# Aronszajn's intermediate Hamiltonians, which keep a few squares of a positive perturbation: one C–C π bond and one C–C σ bond of allyl alcohol with its C1–C2 bond stretched to 2.10 Å

Allyl alcohol (C₃H₆O, SMILES C=CCO, with its heavy atoms numbered from the left), with its C1–C2 bond stretched from 1.32 to 2.10 Å. Bond lengths in Å: C2–C3 1.50. We keep 4 electrons in 4 localized RHF/6-31G orbitals, and freeze the other 28. Filled in the mean field: 1 = σ(C2–C3), 2 = π(C1–C2). Empty: 3 = π*(C1–C2), 4 = σ*(C2–C3). The exchange integrals (pq|pq) listed below are rounded up, to keep the repulsion positive.

H = Σ h_pq E_pq + ½ Σ (pq|rs) (E_pq E_rs − δ_qr E_ps), where E_pq = a†_p↑ a_q↑ + a†_p↓ a_q↓. It is defined by these rounded integrals, in millihartree, with h_pq = h_qp and (pq|rs) = (qp|rs) = (rs|pq). Any others are zero.
h11 = −2083, h22 = −1221, h33 = −1286, h44 = −1085, h12 = −4, h14 = −100, h23 = 207, h34 = −1
(11|11) = 704, (11|22) = 296, (11|33) = 393, (11|44) = 634, (22|22) = 379, (22|33) = 384, (22|44) = 288, (33|33) = 444, (33|44) = 384, (44|44) = 622
(12|12) = 14, (13|13) = 25, (14|14) = 152, (23|23) = 148, (24|24) = 9, (34|34) = 21
(11|14) = 8, (11|23) = −129, (22|14) = 50, (22|23) = 34, (33|14) = 81, (33|23) = −41, (44|14) = −7, (44|23) = −124
(12|13) = −17, (12|24) = 9, (12|34) = −15, (13|24) = −13, (13|34) = 21, (14|23) = −39, (24|34) = −12

Proved bounds are rounded outwards, and the gaps between them come from the printed numbers. Means, estimates and other approximate numbers below are rounded one at a time, so a list of them can miss its exact total in the last digit, and one that shows as zero may just be small.

Let E be the lowest energy of 4 electrons in a singlet. The plan is to write H = B + V, where B's spectrum is known and V is positive, and then to keep just enough of V. We use the whole space to decide what to keep. But the proof needs V's action on only a few states, so it also works when there are infinitely many, provided that B has only finitely many levels, and no continuum, below E. Write n1 = E_11, T12 = E_12 + E_21 and so on.

## A trial state

H is small enough to diagonalize numerically, so we use the ground state and its energy to choose a short trial state, allowing up to nine configurations and 30 determinants in all. For an upper bound, mix these configurations, where |2↑↓0⟩ means a†_1↑ a†_1↓ a†_2↑ a†_3↓ acting on the vacuum, and so on:
φ1 = |2200⟩
φ2 = |2020⟩
φ3 = |0202⟩
φ4 = |2↑↓0⟩ − |2↓↑0⟩
φ5 = |0022⟩
φ6 = |↑↓↑↓⟩ − |↑↓↓↑⟩ − |↓↑↑↓⟩ + |↓↑↓↑⟩
φ7 = |↑02↓⟩ − |↓02↑⟩
φ8 = |0↑↓2⟩ − |0↓↑2⟩
The determinant |2200⟩ has the energy −2·2083 − 2·1221 + 704 + 379 + 4·296 − 2·14 = −4369. By the Slater–Condon rules, the lower triangle of ⟨φi|H + 4369|φj⟩ is
φ1: 0
φ2: 148, 301
φ3: 152, 0, 1892
φ4: 0, −150, 0, 542
φ5: 0, 152, 148, 0, 2187
φ6: 104, 18, 18, −84, 104, 3764
φ7: 0, 98, 0, −130, 68, 160, 2734
φ8: 0, 0, 10, 304, −140, 18, −126, 4320
Take ψ = 200 φ1 − 89 φ2 − 16 φ3 − 20 φ4 + 7 φ5 − 5 φ6 + 2 φ7 + 2 φ8. Then ⟨ψ|H + 4369|ψ⟩ = −3952504 and ⟨ψ|ψ⟩ = 49142, so E ≤ −4369 − 3952504/49142 ≤ −4449.4.

## Choosing the solvable part

Taking V to be the whole repulsion would leave a lowest energy of about −7112, which is far too low. So put only the repulsion of the density's fluctuation into V. That is ½ Σ (pq|rs) δE_pq δE_rs, with each δE measured from its mean in φ1, and an exact Cholesky factorization shows that it is a sum of squares. What it leaves of H is
−3350 − 530.5 n1 − 146 n2 − 51 n3 + 357 n4 − 4 T12 + 0.5 T14 + 35 T23 − T34
Squaring a_p ± a_q and its adjoint bounds each ±T_pq by n_p + n_q, by 4 − n_p − n_q, and so by 2. Use the first if φ1 has fewer than two electrons in p and q, the second if it has more, and otherwise 2. Putting those squares into V too leaves
B = −3437 − 526.5 n1 − 142 n2 − 52 n3 + 356 n4

From here on, measure energies from −4369, so that the upper bound from ψ is −80.4. With the occupations written in a row, the lowest of B's 20 singlet levels are
−405 for 2200, −315 for 2110, −225 for 2020, 69.5 for 1210, 93 for 2101, 159.5 for 1120
Each square that we keep will have rank one, so adding it to B can lift only one level past a given energy. So a tight bound needs a square for each level of B below E. If no level lies between E and the energy of ψ, that is three squares.

## Keeping one square

Since V = H − B is positive, the Cauchy–Schwarz inequality gives V ≥ V|ψ⟩⟨ψ|V/⟨ψ|V|ψ⟩. More generally, for several states u,
V ≥ Σ V|u_j⟩ (S⁻¹)_jk ⟨u_k|V, with S_jk = ⟨u_j|V|u_k⟩,
because the difference is (1 − R)† V (1 − R), for R = Σ |u_j⟩ (S⁻¹)_jk ⟨u_k|V. Call B plus the right-hand side H′. It acts on each u just as H does, so it is best to start with a good trial state.
For the normalized ψ, V has a mean of about 281, and Vψ has a length of about 324, with 81% of its weight on 2200, 10% on 0202, 3.3% on 2020 and 2.8% on 0022, leaving out any smaller parts.

The lowest levels of H′ are now about −316.4, −239.5 and −81.0. In its lowest state, the part of V that has been left out has a mean of about 576.3.

## The second square

Let w be the lowest state of H′, normalized, and V′ the part of V that is left out. Adding a state χ to the u raises the energy of w by ⟨χ|V′|w⟩²/⟨χ|V′|χ⟩, but the lowest level can't rise past the present second one. For each new square, we evaluate that formula for every configuration of up to six determinants that the u don't already span. The leading candidates are those in the top three, either by that formula or by their weight in w. Here are the leading candidates out of 20 configurations, with computed values.

|2200⟩: weight 0.023 in w, raises its energy by 27.1, new lowest level −313.1
|2↑↓0⟩ − |2↓↑0⟩: weight 0.976 in w, raises its energy by 571.7, new lowest level −244.5
|2020⟩: weight 0.001 in w, raises its energy by 7.9, new lowest level −315.5
|0↑↓2⟩ − |0↓↑2⟩: weight 0.000 in w, raises its energy by 32.1, new lowest level −294.0

Take χ1 = |2↑↓0⟩ − |2↓↑0⟩. For the normalized χ1, V has a mean of about 586, and Vχ1 has a length of about 623, with 88% of its weight on 2110, 6.0% on 0112 and 2.9% on 2020, leaving out any smaller parts.

The lowest levels of H′ are now about −244.5, −81.0 and 69.5. In its lowest state, the part of V that has been left out has a mean of about 567.6.

## The third square

|2200⟩: weight 0.180 in w, raises its energy by 549.9, new lowest level −81.0
|2020⟩: weight 0.786 in w, raises its energy by 567.3, new lowest level −81.0
|0202⟩: weight 0.000 in w, raises its energy by 2.3, new lowest level −242.8
|0022⟩: weight 0.000 in w, raises its energy by 35.2, new lowest level −219.6

Take χ2 = |2020⟩. For the normalized χ2, V has a mean of about 526, and Vχ2 has a length of about 586, with 81% of its weight on 2020, 6.7% on 0022, 6.4% on 2200 and 3.3% on 2110, leaving out any smaller parts.

The lowest levels of H′ are now about −81.0, 69.4 and 93.0. In its lowest state, the part of V that has been left out has a mean of about 0.7.
The lowest level is now within about 12% of the upper bound, which is our rule for stopping.

## Proving the bound

Completing squares in two different orders shows that the number of levels of H′ below L is the number of levels of B below L, less the number of negative eigenvalues of the Weinstein–Aronszajn matrix
W_jk = S_jk + ⟨u_j|V (B − L)⁻¹ V|u_k⟩.
Take L = −81, which has three levels of B below it. With the states as written, and not normalized, the lower triangle of W is about
ψ: −536
χ1: −387, −1856
χ2: 839, 761, −1482
Gaussian elimination in exact arithmetic, on the unrounded matrix, gives pivots of about −536, −1577 and −154, of which three are negative. So H′ has no level below L, and E ≥ −4369 − 81 = −4450.

## Result

So −4450.0 ≤ E ≤ −4449.4 is proved for this Hamiltonian. The window is 0.6 millihartree wide, against the 80.4 by which the upper bound lies below the mean-field determinant. Diagonalizing in floating point gives E ≈ −4449.7, which isn't part of the proof.

# The same method for one C–C π bond and one C–C σ bond of allyl alcohol with its C1–C2 bond stretched to 3.00 Å

Allyl alcohol (C₃H₆O, SMILES C=CCO, with its heavy atoms numbered from the left), with its C1–C2 bond stretched from 1.32 to 3.00 Å. Bond lengths in Å: C2–C3 1.50. We keep 4 electrons in 4 localized RHF/6-31G orbitals, and freeze the other 28. Filled in the mean field: 1 = σ(C2–C3), 2 = π(C1–C2). Empty: 3 = π*(C1–C2), 4 = σ*(C2–C3). The exchange integrals (pq|pq) listed below are rounded up, to keep the repulsion positive.

H = Σ h_pq E_pq + ½ Σ (pq|rs) (E_pq E_rs − δ_qr E_ps), where E_pq = a†_p↑ a_q↑ + a†_p↓ a_q↓. It is defined by these rounded integrals, in units of 5 millihartree, with h_pq = h_qp and (pq|rs) = (qp|rs) = (rs|pq). Any others are zero.
h11 = −422, h22 = −235, h33 = −231, h44 = −222, h12 = 1, h14 = −24, h23 = 62
(11|11) = 139, (11|22) = 64, (11|33) = 65, (11|44) = 125, (22|22) = 68, (22|33) = 72, (22|44) = 60, (33|33) = 78, (33|44) = 63, (44|44) = 123
(12|12) = 5, (13|13) = 5, (14|14) = 30, (23|23) = 37, (24|24) = 3, (34|34) = 4
(11|14) = 4, (11|23) = −32, (22|14) = 11, (22|23) = −3, (33|14) = 12, (33|23) = 1, (44|14) = −2, (44|23) = −29
(12|13) = −4, (12|24) = 3, (12|34) = −4, (13|24) = −3, (13|34) = 3, (14|23) = −9, (24|34) = −3

Let E be the lowest energy of 4 electrons in a singlet.

## A trial state

H is small enough to diagonalize numerically, so we use the ground state and its energy to choose a short trial state, allowing up to nine configurations and 30 determinants in all. For an upper bound, mix these configurations, where |2↑↓0⟩ means a†_1↑ a†_1↓ a†_2↑ a†_3↓ acting on the vacuum, and so on:
φ1 = |2200⟩
φ2 = |2020⟩
φ3 = |0202⟩
φ4 = |0022⟩
φ5 = |↑↑↓↓⟩ + |↑↓↑↓⟩ − 2|↑↓↓↑⟩ − 2|↓↑↑↓⟩ + |↓↑↓↑⟩ + |↓↓↑↑⟩
φ6 = |2↑↓0⟩ − |2↓↑0⟩
φ7 = |↑02↓⟩ − |↓02↑⟩
The determinant |2200⟩ has the energy −2·422 − 2·235 + 139 + 68 + 4·64 − 2·5 = −861. By the Slater–Condon rules, the lower triangle of ⟨φi|H + 861|φj⟩ is
φ1: 0
φ2: 37, 22
φ3: 30, 0, 372
φ4: 0, 30, 37, 400
φ5: 18, −24, −24, 18, 1698
φ6: −2, 6, 0, 0, 0, 94
φ7: 0, 2, 0, −10, 6, −30, 470
Take ψ = 100 φ1 − 75 φ2 − 8 φ3 + 6 φ4 − 2 φ5 + 4 φ6 + φ7. Then ⟨ψ|H + 861|ψ⟩ = −484312 and ⟨ψ|ψ⟩ = 15807, so E ≤ −861 − 484312/15807 ≤ −891.63.

## Choosing the solvable part

Taking V to be the whole repulsion would leave a lowest energy of about −1440, which is far too low. So put only the repulsion of the density's fluctuation into V. That is ½ Σ (pq|rs) δE_pq δE_rs, with each δE measured from its mean in φ1, and an exact Cholesky factorization shows that it is a sum of squares. What it leaves of H is
−670 − 105.5 n1 − 27.5 n2 − 19 n3 + 68 n4 + T12 + 2 T14 − 3.5 T23
Squaring a_p ± a_q and its adjoint bounds each ±T_pq by n_p + n_q, by 4 − n_p − n_q, and so by 2. Use the first if φ1 has fewer than two electrons in p and q, the second if it has more, and otherwise 2. Putting those squares into V too leaves
B = −685 − 104.5 n1 − 26.5 n2 − 19 n3 + 68 n4

From here on, measure energies from −861, so that the upper bound from ψ is −30.63. With the occupations written in a row, the lowest of B's 20 singlet levels are
−86 for 2200, −78.5 for 2110, −71 for 2020, −0.5 for 1210, 7 for 1120, 8.5 for 2101
Each square that we keep will have rank one, so adding it to B can lift only one level past a given energy. So a tight bound needs a square for each level of B below E. If no level lies between E and the energy of ψ, that is three squares.

## Keeping one square

For the normalized ψ, V has a mean of about 47.2, and Vψ has a length of about 56.1, with 62% of its weight on 2200, 18% on 2020, 11% on 0202 and 6.8% on 0022, leaving out any smaller parts.

The lowest levels of H′ are now about −78.52, −75.32 and −30.78. In its lowest state, the part of V that has been left out has a mean of about 125.30.

## The second square

Here are the leading candidates out of 20 configurations, with computed values.

|2200⟩: weight 0.006 in w, raises its energy by 1.91, new lowest level −78.48
|2↑↓0⟩ − |2↓↑0⟩: weight 0.992 in w, raises its energy by 124.45, new lowest level −75.35
|2020⟩: weight 0.002 in w, raises its energy by 0.12, new lowest level −78.52
|0↑↓2⟩ − |0↓↑2⟩: weight 0.000 in w, raises its energy by 5.75, new lowest level −75.40

Take χ1 = |2↑↓0⟩ − |2↓↑0⟩. For the normalized χ1, V has a mean of about 125.5, and Vχ1 has a length of about 130.9, with 92% of its weight on 2110 and 5.3% on 0112, leaving out any smaller parts.

The lowest levels of H′ are now about −75.35, −30.78 and −0.51. In its lowest state, the part of V that has been left out has a mean of about 124.78.

## The third square

|2200⟩: weight 0.358 in w, raises its energy by 123.74, new lowest level −30.78
|2020⟩: weight 0.641 in w, raises its energy by 124.59, new lowest level −30.78
|0202⟩: weight 0.000 in w, raises its energy by 2.00, new lowest level −73.91
|0022⟩: weight 0.000 in w, raises its energy by 5.79, new lowest level −71.28

Take χ2 = |2020⟩. For the normalized χ2, V has a mean of about 93.0, and Vχ2 has a length of about 105.9, with 77% of its weight on 2020, 12% on 2200, 8.0% on 0022 and 2.2% on 1111, leaving out any smaller parts.

The lowest levels of H′ are now about −30.78, −0.51 and 7.01. In its lowest state, the part of V that has been left out has a mean of about 0.20.
The lowest level is now within about 12% of the upper bound, which is our rule for stopping.

## Proving the bound

Take L = −30.79, which has three levels of B below it. With the states as written, and not normalized, the lower triangle of W is about
ψ: −209
χ1: 183, −397
χ2: 55.0, −22.4, −142
Gaussian elimination in exact arithmetic, on the unrounded matrix, gives pivots of about −209, −237 and −125, of which three are negative. So H′ has no level below L, and E ≥ −861 − 30.79 = −891.79.

## Result

So −891.79 ≤ E ≤ −891.63 is proved for this Hamiltonian. The window is 0.16 wide (about 0.80 millihartree), against the 30.63 by which the upper bound lies below the mean-field determinant. Diagonalizing in floating point gives E ≈ −891.70, which isn't part of the proof.

# The same method for one C–O σ bond and two lone pairs of methanediol with its C–O3 bond stretched to 1.55 Å

Methanediol (CH₄O₂, SMILES OCO, with its heavy atoms numbered from the left), with its C–O3 bond stretched from 1.39 to 1.55 Å. We keep 6 electrons in 4 localized RHF/6-31G orbitals, and freeze the other 20. Filled in the mean field: 1 = σ(C–O3), 2 = sp(O3), 3 = p(O3). Empty: 4 = σ*(C–O3). The exchange integrals (pq|pq) listed below are rounded up, to keep the repulsion positive.

H = Σ h_pq E_pq + ½ Σ (pq|rs) (E_pq E_rs − δ_qr E_ps), where E_pq = a†_p↑ a_q↑ + a†_p↓ a_q↓. It is defined by these rounded integrals, in units of 5 millihartree, with h_pq = h_qp and (pq|rs) = (qp|rs) = (rs|pq). Any others are zero.
h11 = −762, h22 = −819, h33 = −749, h44 = −529, h12 = −61, h13 = −2, h14 = 148, h24 = 10, h34 = −2
(11|11) = 147, (11|22) = 115, (11|33) = 121, (11|44) = 126, (22|22) = 179, (22|33) = 142, (22|44) = 99, (33|33) = 151, (33|44) = 102, (44|44) = 125
(12|12) = 9, (13|13) = 10, (14|14) = 36, (23|23) = 20, (24|24) = 8, (34|34) = 5
(11|12) = 9, (11|14) = −18, (11|24) = −9, (11|34) = 1, (22|12) = 3, (22|14) = −36, (22|24) = 4, (22|34) = 1, (33|12) = 6, (33|14) = −35, (33|24) = −1, (33|34) = 1, (44|12) = 5, (44|14) = −1, (44|24) = −8
(12|14) = −4, (12|24) = −7, (13|23) = 7, (13|34) = −5, (14|24) = −1, (23|34) = −3

Let E be the lowest energy of 6 electrons in a singlet.

## A trial state

H is small enough to diagonalize numerically, so we use the ground state and its energy to choose a short trial state, allowing up to nine configurations and 30 determinants in all. For an upper bound, mix these configurations, where |↑↓22⟩ means a†_1↑ a†_2↓ a†_3↑ a†_3↓ a†_4↑ a†_4↓ acting on the vacuum, and so on:
φ1 = |2220⟩
φ2 = |0222⟩
φ3 = |↑↓22⟩ − |↓↑22⟩
φ4 = |22↑↓⟩ − |22↓↑⟩
φ5 = |2022⟩
φ6 = |2202⟩
φ7 = |↑22↓⟩ − |↓22↑⟩
φ8 = |2↑2↓⟩ − |2↓2↑⟩
The determinant |2220⟩ has the energy −2·762 − 2·819 − 2·749 + 147 + 179 + 151 + 4·115 + 4·121 + 4·142 − 2·9 − 2·10 − 2·20 = −2749. By the Slater–Condon rules, the lower triangle of ⟨φi|H + 2749|φj⟩ is
φ1: 0
φ2: 36, 316
φ3: 2, −84, 624
φ4: 6, 0, 0, 172
φ5: 8, 9, −72, 0, 386
φ6: 5, 10, −14, 4, 20, 234
φ7: 0, 34, −12, 4, 14, 10, 368
φ8: 2, 8, −84, 0, −22, 6, 74, 296
Take ψ = 200 φ1 − 24 φ2 − 5 φ3 − 7 φ4 − 5 φ5 − 3 φ6 + 3 φ7 − 3 φ8. Then ⟨ψ|H + 2749|ψ⟩ = −195392 and ⟨ψ|ψ⟩ = 40794, so E ≤ −2749 − 195392/40794 ≤ −2753.78.

## Choosing the solvable part

Taking V to be the whole repulsion would leave a lowest energy of about −4806, which is far too low. So put only the repulsion of the density's fluctuation into V. That is ½ Σ (pq|rs) δE_pq δE_rs, with each δE measured from its mean in φ1, and an exact Cholesky factorization shows that it is a sum of squares. What it leaves of H is
−2466 − 97 n1 − 55 n2 − 14 n3 + 38 n4 − 34 T12 − 2 T13 − 14.5 T14 + 3.5 T24 + 3.5 T34
Squaring a_p ± a_q and its adjoint bounds each ±T_pq by n_p + n_q, by 4 − n_p − n_q, and so by 2. Use the first if φ1 has fewer than two electrons in p and q, the second if it has more, and otherwise 2. Putting those squares into V too leaves
B = −2653 − 61 n1 − 21 n2 − 12 n3 + 38 n4

From here on, measure energies from −2749, so that the upper bound from ψ is −4.78. With the occupations written in a row, the lowest of B's 10 singlet levels are
−92 for 2220, −42 for 2211, −33 for 2121, 7 for 1221, 8 for 2202, 17 for 2112
Each square that we keep will have rank one, so adding it to B can lift only one level past a given energy. So a tight bound needs a square for each level of B below E. If no level lies between E and the energy of ψ, that is three squares.

## Keeping one square

For the normalized ψ, V has a mean of about 83.9, and Vψ has a length of about 87.3, with 98% of its weight on 2220 and 2.1% on 0222, leaving out any smaller parts.

The lowest levels of H′ are now about −42.07, −33.01 and −4.90. In its lowest state, the part of V that has been left out has a mean of about 128.32.

## The second square

Here are the leading candidates out of 10 configurations, with computed values.

|2220⟩: weight 0.003 in w, raises its energy by 12.59, new lowest level −37.58
|22↑↓⟩ − |22↓↑⟩: weight 0.997 in w, raises its energy by 128.32, new lowest level −33.01
|↑2↓2⟩ − |↓2↑2⟩: weight 0.000 in w, raises its energy by 7.66, new lowest level −39.71
|0222⟩: weight 0.000 in w, raises its energy by 0.01, new lowest level −42.07

Take χ1 = |22↑↓⟩ − |22↓↑⟩. For the normalized χ1, V has a mean of about 128.0, and Vχ1 has a length of about 134.0, with 91% of its weight on 2211 and 8.5% on 1212, leaving out any smaller parts.

The lowest levels of H′ are now about −33.01, −4.90 and 6.98. In its lowest state, the part of V that has been left out has a mean of about 181.02.

## The third square

|2220⟩: weight 0.000 in w, raises its energy by 1.27, new lowest level −32.55
|2↑2↓⟩ − |2↓2↑⟩: weight 1.000 in w, raises its energy by 181.02, new lowest level −4.90
|↑22↓⟩ − |↓22↑⟩: weight 0.000 in w, raises its energy by 7.73, new lowest level −31.63
|↑↓22⟩ − |↓↑22⟩: weight 0.000 in w, raises its energy by 7.17, new lowest level −31.14
|0222⟩: weight 0.000 in w, raises its energy by 0.17, new lowest level −32.94

Take χ2 = |2↑2↓⟩ − |2↓2↑⟩. For the normalized χ2, V has a mean of about 181.0, and Vχ2 has a length of about 190.2, with 91% of its weight on 2121, 4.9% on 1122 and 3.8% on 1221, leaving out any smaller parts.

The lowest levels of H′ are now about −4.90, 4.83 and 7.95. In its lowest state, the part of V that has been left out has a mean of about 0.50.
The lowest level is now within about 12% of the upper bound, which is our rule for stopping.

## Proving the bound

Take L = −4.9, which has three levels of B below it. With the states as written, and not normalized, the lower triangle of W is about
ψ: −123
χ1: −157, −576
χ2: 120, 13.6, −1671
Gaussian elimination in exact arithmetic, on the unrounded matrix, gives pivots of about −123, −375 and −1502, of which three are negative. So H′ has no level below L, and E ≥ −2749 − 4.9 = −2753.9.

## Result

So −2753.90 ≤ E ≤ −2753.78 is proved for this Hamiltonian. The window is 0.12 wide (about 0.60 millihartree), against the 4.78 by which the upper bound lies below the mean-field determinant. Diagonalizing in floating point gives E ≈ −2753.81, which isn't part of the proof.